How heavy must a charge −0.6 be to bind to a one-electron ion of nuclear charge 15/17?

In atomic units and in the continuum, two distinguishable particles around a fixed centre 3 have H = p₁²/2 + p₂²/(2m) − 15/(17r₁₃) − 9/(17r₂₃) + 0.6/r₁₂. Bound m*, the infimum of the masses m for which H has a level below its continuum.

Final and intermediate bounds are rounded outwards (lower ones down, upper ones up), with their coefficients rounded in the safe direction. Gaps come from the printed bounds.

1. Projection. For m ≤ 25/12 the threshold is −225/578, and states with particle 1 outside e^(−15r/17) have at least −225/2312 − 81m/578 ≥ −225/578. With P the projector on that orbital, 1/r₁₂ ≥ P/√(r² + 1.97²), where r = r₂₃, by Cauchy–Schwarz and ⟨r₁₃²⟩ = 289/75 ≤ 1.97². So nothing binds unless particle 2 binds in −W, with rW = 0.6(15/17 − u/√(1 + u²)) and u = r/1.97. W is positive only for u < 15/8.

2. Hardy. Nothing binds if r²W ≤ 1/(8m). The slope of u²/√(1 + u²) is u(u² + 2)/(1 + u²)^(3/2), which rises until u = √2 and then stays above 1. The maximum of (15/17)u − u²/√(1 + u²) lies at or below u = 0.59, since 0.59·2.3481/1.3481^(3/2) ≥ 15/17. There it equals u²/(1 + u²)^(3/2), which increases up to √2. So it's at most 0.59²/1.3481^(3/2) ≤ 0.223, and m* ≥ 1/(8·0.6·1.97·0.223) ≥ 0.474.

3. Bargmann. Binding needs 2m∫rW₊dr > 1. The integral is 0.6·1.97·[(15/17)u − √(1 + u²)] between 0 and 15/8, or 5319/8500, so m* ≥ 1/(2·(5319/8500)) = 4250/5319 ≥ 0.799.

4. Glaser, Grosse, Martin and Thirring. Binding needs 6m²∫r³W₊²dr ≥ 1. Here ∫u(15/17 − u/√(1 + u²))₊²du = (257/289)·(15/8)² − (15/17)·((15/8)·(17/8) − ln(4)) − ln(17/8) ≤ 0.0802, so m* ≥ 1/(0.6·1.97·√(6·0.0802)) ≥ 1.219.

5. Binding at m = 2.1. The two atoms now lie at −225/578 and −1701/5780, and E is the bottom of H's spectrum. Any state's mean energy bounds E from above. Put r₁₂ = x + y, r₁₃ = x + z, r₂₃ = y + z, with volume r₁₂r₁₃r₂₃ dx dy dz. For the weight exp(−αx − βy − γz), let Π = αβγ. In units of 1/Π³, the overlap (the integral of 1) is 2(α + β + γ)(αβ + αγ + βγ) − 4Π, and the integral of 1/r₁₂ is 2α²β² + (α + β + γ)Π. By parts, ψ = e^(−F) has ⟨p²⟩ = ⟨∇²F⟩/2. Between two exponentials with exponents a, b and a′, b′ at a particle, its p² gives (a + b)(a′ + b′) − (ab′ + a′b)(1 − cos θ), with θ the angle there, and the integral of 1 − cos θ₁ is 4α²(β + γ). Take ψ = φ + χ/2, with φ = exp(2r₁₂ − 6r₁₃ − 11r₂₃) and χ = exp(r₁₂ − 8r₁₃ − 4r₂₃).
φ² has (α, β, γ) = (8, 18, 34), Π = 4896 and overlap 2·60·1028 − 4·4896 = 103776. 1/r₁₂ gives 2·144² + 293760 = 335232, 1/r₁₃ gives 2·272² + 293760 = 441728 and 1/r₂₃ gives 2·612² + 293760 = 1042848.
Then p₁² gives −2·335232 + 6·441728 = 1979904 and p₂² gives −2·335232 + 11·1042848 = 10800864. The kinetic energy is (1/2)·1979904 + (5/21)·10800864 = 24931104/7 and the net attraction is −0.6·335232 + (15/17)·441728 + (9/17)·1042848 = 740716.8.
φχ has (α, β, γ) = (11, 12, 29), Π = 3828 and overlap 2·52·799 − 4·3828 = 67784. 1/r₁₂ gives 2·132² + 199056 = 233904, 1/r₁₃ gives 2·319² + 199056 = 402578 and 1/r₂₃ gives 2·348² + 199056 = 441264. The three 1 − cos θ give 19844, 23040 and 77372.
Then p₁² gives 28·67784 + 22·19844 = 2334520 and p₂² gives 27·67784 + 19·23040 = 2267928. The kinetic energy is (1/2)·2334520 + (5/21)·2267928 = 11950700/7 and the net attraction is −0.6·233904 + (15/17)·402578 + (9/17)·441264 = 38121126/85.
χ² has (α, β, γ) = (14, 6, 24), Π = 2016 and overlap 2·44·564 − 4·2016 = 41568. 1/r₁₂ gives 2·84² + 88704 = 102816, 1/r₁₃ gives 2·336² + 88704 = 314496 and 1/r₂₃ gives 2·144² + 88704 = 130176.
Then p₁² gives −102816 + 8·314496 = 2413152 and p₂² gives −102816 + 4·130176 = 417888. The kinetic energy is (1/2)·2413152 + (5/21)·417888 = 9142512/7 and the net attraction is −0.6·102816 + (15/17)·314496 + (9/17)·130176 = 24201504/85.
Relative to φ², the other two have the weights (408/319)³ ≈ 2.092225 and (1/4)·(17/7)³ ≈ 3.580904. The sums are about 394446.4 for the norm, 11810450 for the kinetic energy and 2698614 for the attraction.
Multiplying the exponents by λ gives ⟨H⟩ ≤ 29.9419λ² − 6.84152λ. At λ ≈ 0.1142, E ≤ −6.84152²/(4·29.9419) ≤ −0.39081. That is below −225/578.

Result: 1.219 ≤ m* ≤ 2.1. Relative to the mass at which the two atoms are degenerate, 25/9, the gaps are 58.5% (Hardy), 46.8% (Bargmann) and 31.7% (squared potential).

Second case. Two distinguishable particles around a fixed centre 3 have H = p₁²/2 + p₂²/(2m) − 15/(17r₁₃) − 10/(17r₂₃) + 2/(3r₁₂).

1. Projection. For m ≤ 27/16 the threshold is −225/578, and states with particle 1 outside e^(−15r/17) have at least −225/2312 − 50m/289 ≥ −225/578. With P the projector on that orbital, 1/r₁₂ ≥ P/√(r² + 1.97²), where r = r₂₃, by Cauchy–Schwarz and ⟨r₁₃²⟩ = 289/75 ≤ 1.97². So nothing binds unless particle 2 binds in −W, with rW = (2/3)(15/17 − u/√(1 + u²)) and u = r/1.97. W is positive only for u < 15/8.

2. Hardy. Nothing binds if r²W ≤ 1/(8m). The maximum of (15/17)u − u²/√(1 + u²) lies at or below u = 0.59, since 0.59·2.3481/1.3481^(3/2) ≥ 15/17. There it equals u²/(1 + u²)^(3/2), which increases up to √2. So it's at most 0.59²/1.3481^(3/2) ≤ 0.223, and m* ≥ 1/(8·(2/3)·1.97·0.223) ≥ 0.426.

3. Bargmann. Binding needs 2m∫rW₊dr > 1. The integral is (2/3)·1.97·[(15/17)u − √(1 + u²)] between 0 and 15/8, or 591/850, so m* ≥ 1/(2·(591/850)) = 425/591 ≥ 0.719.

4. Glaser, Grosse, Martin and Thirring. Binding needs 6m²∫r³W₊²dr ≥ 1. Here ∫u(15/17 − u/√(1 + u²))₊²du = (257/289)·(15/8)² − (15/17)·((15/8)·(17/8) − ln(4)) − ln(17/8) ≤ 0.0802, so m* ≥ 1/((2/3)·1.97·√(6·0.0802)) ≥ 1.097.

5. Binding at m = 1.9. The two atoms now lie at −225/578 and −95/289, and E is the bottom of H's spectrum. Take ψ = φ + 2χ/3, with φ = exp(r₁₂ − 4r₁₃ − 9r₂₃) and χ = exp(r₁₂ − 7r₁₃ − 4r₂₃).
φ² has (α, β, γ) = (6, 16, 26), Π = 2496 and overlap 2·48·668 − 4·2496 = 54144. 1/r₁₂ gives 2·96² + 119808 = 138240, 1/r₁₃ gives 2·156² + 119808 = 168480 and 1/r₂₃ gives 2·416² + 119808 = 465920.
Then p₁² gives −138240 + 4·168480 = 535680 and p₂² gives −138240 + 9·465920 = 4055040. The kinetic energy is (1/2)·535680 + (5/19)·4055040 = 25364160/19 and the net attraction is −(2/3)·138240 + (15/17)·168480 + (10/17)·465920 = 5619680/17.
φχ has (α, β, γ) = (9, 11, 24), Π = 2376 and overlap 2·44·579 − 4·2376 = 41448. 1/r₁₂ gives 2·99² + 104544 = 124146, 1/r₁₃ gives 2·216² + 104544 = 197856 and 1/r₂₃ gives 2·264² + 104544 = 243936. The three 1 − cos θ give 11340, 15972 and 46080.
Then p₁² gives 18·41448 + 11·11340 = 870804 and p₂² gives 24·41448 + 13·15972 = 1202388. The kinetic energy is (1/2)·870804 + (5/19)·1202388 = 14284578/19 and the net attraction is −(2/3)·124146 + (15/17)·197856 + (10/17)·243936 = 4000212/17.
χ² has (α, β, γ) = (12, 6, 22), Π = 1584 and overlap 2·40·468 − 4·1584 = 31104. 1/r₁₂ gives 2·72² + 63360 = 73728, 1/r₁₃ gives 2·264² + 63360 = 202752 and 1/r₂₃ gives 2·132² + 63360 = 98208.
Then p₁² gives −73728 + 7·202752 = 1345536 and p₂² gives −73728 + 4·98208 = 319104. The kinetic energy is (1/2)·1345536 + (5/19)·319104 = 14378112/19 and the net attraction is −(2/3)·73728 + (15/17)·202752 + (10/17)·98208 = 3187776/17.
Relative to φ², the other two have the weights (4/3)·(104/99)³ ≈ 1.5457283 and (4/9)·(52/33)³ ≈ 1.7389444. The sums are about 172299.5 for the norm, 3812999 for the kinetic energy and 1020370 for the attraction.
Multiplying the exponents by λ gives ⟨H⟩ ≤ 22.1301λ² − 5.92207λ. At λ ≈ 0.1338, E ≤ −5.92207²/(4·22.1301) ≤ −0.39619. That is below −225/578.

Result: 1.097 ≤ m* ≤ 1.9. Relative to the mass at which the two atoms are degenerate, 9/4, the gaps are 65.5% (Hardy), 52.5% (Bargmann) and 35.7% (squared potential).